A lower bound worked in full for HCCl⁻, (3e, 3o)

The model geometry is Cs, with these bond lengths in Å: C–Cl 1.92; C–H 1.14. Angle: H–C–Cl 95°. H is the Coulomb Hamiltonian of 3 electrons in the 3 natural orbitals of a ²A″ CASSCF/def2-SVP solution, with 11 inner orbitals (9 a′, 2 a″) kept full.

Orbitals (Cs labels; main atomic weights):
1 (a′): σ(C–H); H 1s 48%, C 2p 47%
2 (a″): C 2pπ
3 (a′): σ*(C–H); H 1s 49%, C 2p 35%

With E_pq = Σ_σ a†_pσ a_qσ, and leaving out the constant energy of the nuclei and inner orbitals, H = Σ h_pq E_pq + ½ Σ (pq|rs)(E_pq E_rs − δ_qr E_ps). The integrals below, rounded to whole millihartrees (mEh), define this finite model, whose lower bounds say nothing about the continuum. Those not related to them by permutation symmetry are zero.
h₁₁ = −1410, h₂₂ = −952, h₃₃ = −681, h₁₃ = −93
(11|11) = 645, (22|22) = 525, (33|33) = 671, (11|22) = 441, (11|33) = 633, (22|33) = 462
(12|12) = 25, (13|13) = 164, (23|23) = 23
(11|13) = −1, (12|23) = 20, (13|22) = 105, (13|33) = 8

Enclose its lowest doublet energy E by a trial state and a certificate short enough to check.

Energy bounds are rounded outwards (lower ones down, upper ones up), and floors on eigenvalues and the certificate's constant are rounded down. Gaps come from the printed energies.

The determinant Φ with occupations |210⟩ has E₀ = 2h₁₁ + h₂₂ + (11|11) + 2(11|22) − (12|12) = −2270. These orthogonal functions have its spin:
E₃₁²Φ/2, with coupling to Φ (13|13) = 164, lies −2h₁₁ + 2h₃₃ − (11|11) + (33|33) − 2(11|22) + 2(22|33) + (12|12) − (23|23) = 1528 above it
E₂₁E₃₂Φ, with squared norm 2 and coupling to Φ −h₁₃ − (11|13) + 2(12|23) − (13|22) = 29
On Φ and these, H − E₀ has the lower triangle [0; 164, 1528; 29, −40, 1389]. The coefficients 1, −0.11, −0.02 give E ≤ −2270 − 18.3716/1.0129 ≤ −2288.13. Full CI, which is numerically exact, gives E ≤ −2288.535, so the correlation energy E₀ − E is 18.535 mEh.

On 3 electrons, H is a sum over pairs of K = (h + h′)/2 + v, where h and h′ act on the pair's two electrons and v is their repulsion. A doublet has on average 1.5 singlet and 1.5 triplet pairs. Each costs at least K's lowest eigenvalue for its spin (the D condition). The normalized pair 11 has 2×(−1410)/2 + 645 = −765.0, and 12 has (−1410 − 952)/2 + 441 ± 25. Here are K's blocks, as rounded lower triangles, each with a floor on its eigenvalues that was proved by exact elimination.
Singlet 11, 13, 22, 33: [−765.0; −67.2, −248.5; 25.0, 28.3, −427.0; 164.0, −54.4, 23.0, −10.0] ≥ −805.9
Singlet 12, 23: [−715.0; 78.5, −331.5] ≥ −730.5
Triplet 12, 23: [−765.0; −38.5, −377.5] ≥ −768.8
Triplet 13: −576.5
So E ≥ −1.5×805.9 − 1.5×768.8 ≥ −2362.1, a gap of 397% of the correlation energy.

Holes give the Q condition. The full shell has the Fock elements F₁₁ = −1410 + 645 + 2×441 − 25 + 2×633 − 164 = 1194, F₂₂ = −952 + 525 + 2×441 − 25 + 2×462 − 23 = 1331, F₃₃ = −681 + 671 + 2×633 − 164 + 2×462 − 23 = 1993 and F₁₃ = 104, and the energy tr(h + F) = 1475. Its 3 holes have −F for h and the same repulsion, and form 1.5 singlet and 1.5 triplet pairs.
Singlet 11, 13, 22, 33: [−549.0; −75.0, −796.5; 25.0, 28.3, −806.0; 164.0, −62.2, 23.0, −1322.0] ≥ −1360.0
Singlet 12, 23: [−796.5; 73.0, −1177.0] ≥ −1190.6
Triplet 12, 23: [−846.5; −33.0, −1223.0] ≥ −1225.9
Triplet 13: −1124.5
So E ≥ 1475 − 1.5×1360.0 − 1.5×1225.9 ≥ −2403.9, a gap of 622%.

Subtracting squares first does better. Let γ_pq = ⟨E_pq⟩ and Γ_pq,rs = Σ_στ ⟨a†_pσ a†_qτ a_sτ a_rσ⟩ = Γ_qp,sr = Γ_rs,pq in a real state, so that ⟨H⟩ = Σ h_pq γ_pq + ½ Σ (pr|qs) Γ_pq,rs. ‖B‖² is ⟨B†B⟩ summed over any spin components, P†_pq = a†_p↑a†_q↓ + a†_q↑a†_p↓ (one term if p = q), and σ_pq = a†_p σ a_q with Pauli's matrices.
s₁ = ‖P†₁₃ − 0.37P†₁₁ − 0.04P†₃₃‖² = 2.1385 − 1.1369γ₁₁ − 1.0016γ₃₃ + 0.82γ₁₃ + 0.06845Γ₁₁,₁₁ + Γ₁₃,₁₃ + Γ₁₃,₃₁ + 0.0008Γ₃₃,₃₃ − 0.74Γ₁₁,₁₃ + 0.0148Γ₁₁,₃₃ − 0.08Γ₁₃,₃₃
s₂ = ‖σ₁₃ − 0.11σ₃₁ − 0.05σ₂₂‖² = 0.0363γ₁₁ + 0.0075γ₂₂ + 3γ₃₃ − 2.0242Γ₁₃,₁₃ − 1.0121Γ₁₃,₃₁ − 0.0075Γ₂₂,₂₂ + 0.66Γ₁₁,₃₃ + 0.178Γ₁₂,₂₃ + 0.089Γ₁₂,₃₂
s₃ = ‖P†₂₂ + 0.25P†₁₁‖² = 1.0625 − 0.0625γ₁₁ − γ₂₂ + 0.03125Γ₁₁,₁₁ + 0.5Γ₂₂,₂₂ + 0.25Γ₁₁,₂₂
s₄ = ‖P†₁₁ + 0.38P†₁₃ + 0.11P†₃₃‖² = 1.3009 − 1.1444γ₁₁ − 0.1565γ₃₃ − 0.8436γ₁₃ + 0.5Γ₁₁,₁₁ + 0.1444Γ₁₃,₁₃ + 0.1444Γ₁₃,₃₁ + 0.00605Γ₃₃,₃₃ + 0.76Γ₁₁,₁₃ + 0.11Γ₁₁,₃₃ + 0.0836Γ₁₃,₃₃

In ⟨H⟩ − 293.8s₁ − 219.4s₂ − 93.4s₃ − 54.4s₄, these coefficients change:
constant: −2.1385×293.8 − 1.0625×93.4 − 1.3009×54.4 ≥ −798.3
γ₁₁: −1410 + 1.1369×293.8 − 0.0363×219.4 + 0.0625×93.4 + 1.1444×54.4 ≈ −1015.85
γ₂₂: −952 − 0.0075×219.4 + 93.4 ≈ −860.25
γ₃₃: −681 + 1.0016×293.8 − 3×219.4 + 0.1565×54.4 ≈ −1036.42
γ₁₃: −186 − 0.82×293.8 + 0.8436×54.4 ≈ −381.02
Γ₁₁,₁₁: 322.5 − 0.06845×293.8 − 0.03125×93.4 − 0.5×54.4 ≈ 272.27
Γ₁₃,₁₃: 633 − 293.8 + 2.0242×219.4 − 0.1444×54.4 ≈ 775.45
Γ₁₃,₃₁: 164 − 293.8 + 1.0121×219.4 − 0.1444×54.4 ≈ 84.4
Γ₂₂,₂₂: 262.5 + 0.0075×219.4 − 0.5×93.4 ≈ 217.45
Γ₃₃,₃₃: 335.5 − 0.0008×293.8 − 0.00605×54.4 ≈ 334.94
Γ₁₁,₁₃: −2 + 0.74×293.8 − 0.76×54.4 ≈ 174.07
Γ₁₁,₂₂: 25 − 0.25×93.4 = 1.65
Γ₁₁,₃₃: 164 − 0.0148×293.8 − 0.66×219.4 − 0.11×54.4 ≈ 8.86
Γ₁₂,₂₃: 40 − 0.178×219.4 ≈ 0.95
Γ₁₂,₃₂: 210 − 0.089×219.4 ≈ 190.47
Γ₁₃,₃₃: 16 + 0.08×293.8 − 0.0836×54.4 ≈ 34.96
Sharing each, unrounded, among its equal moments gives new integrals, and a new K.
Singlet 11, 13, 22, 33: [−471.31; −11.63, −166.28; 1.65, 28.28, −425.35; 8.86, −109.99, 23.00, −366.54] ≥ −472.09
Singlet 12, 23: [−472.05; 0.45, −463.33] ≥ −472.08
Triplet 12, 23: [−522.05; 0.49, −509.33] ≥ −522.07
Triplet 13: at least −335.08
So E ≥ −798.3 − 1.5×472.09 − 1.5×522.07 = −2289.54, a gap of 5.4%, and with the short trial state −2289.54 ≤ E ≤ −2288.13.

What each square buys, with the weights optimized afresh each time:
square | E ≥ with those up to it | E ≥ with all but it
s₁ | −2307.9 | −2352.9
s₂ | −2302.3 | −2304.9
s₃ | −2289.8 | −2302.3
s₄ | −2289.6 | −2289.8

A semidefinite program over all squares of aa, a†a† and a†a (DQG) certifies −2288.867 (a gap of 1.8%, in 0.01 s). Adding T1 and T2′, the sums of two squares of cubic operators whose three-electron terms cancel, gives −2288.536 (exact but for rounding).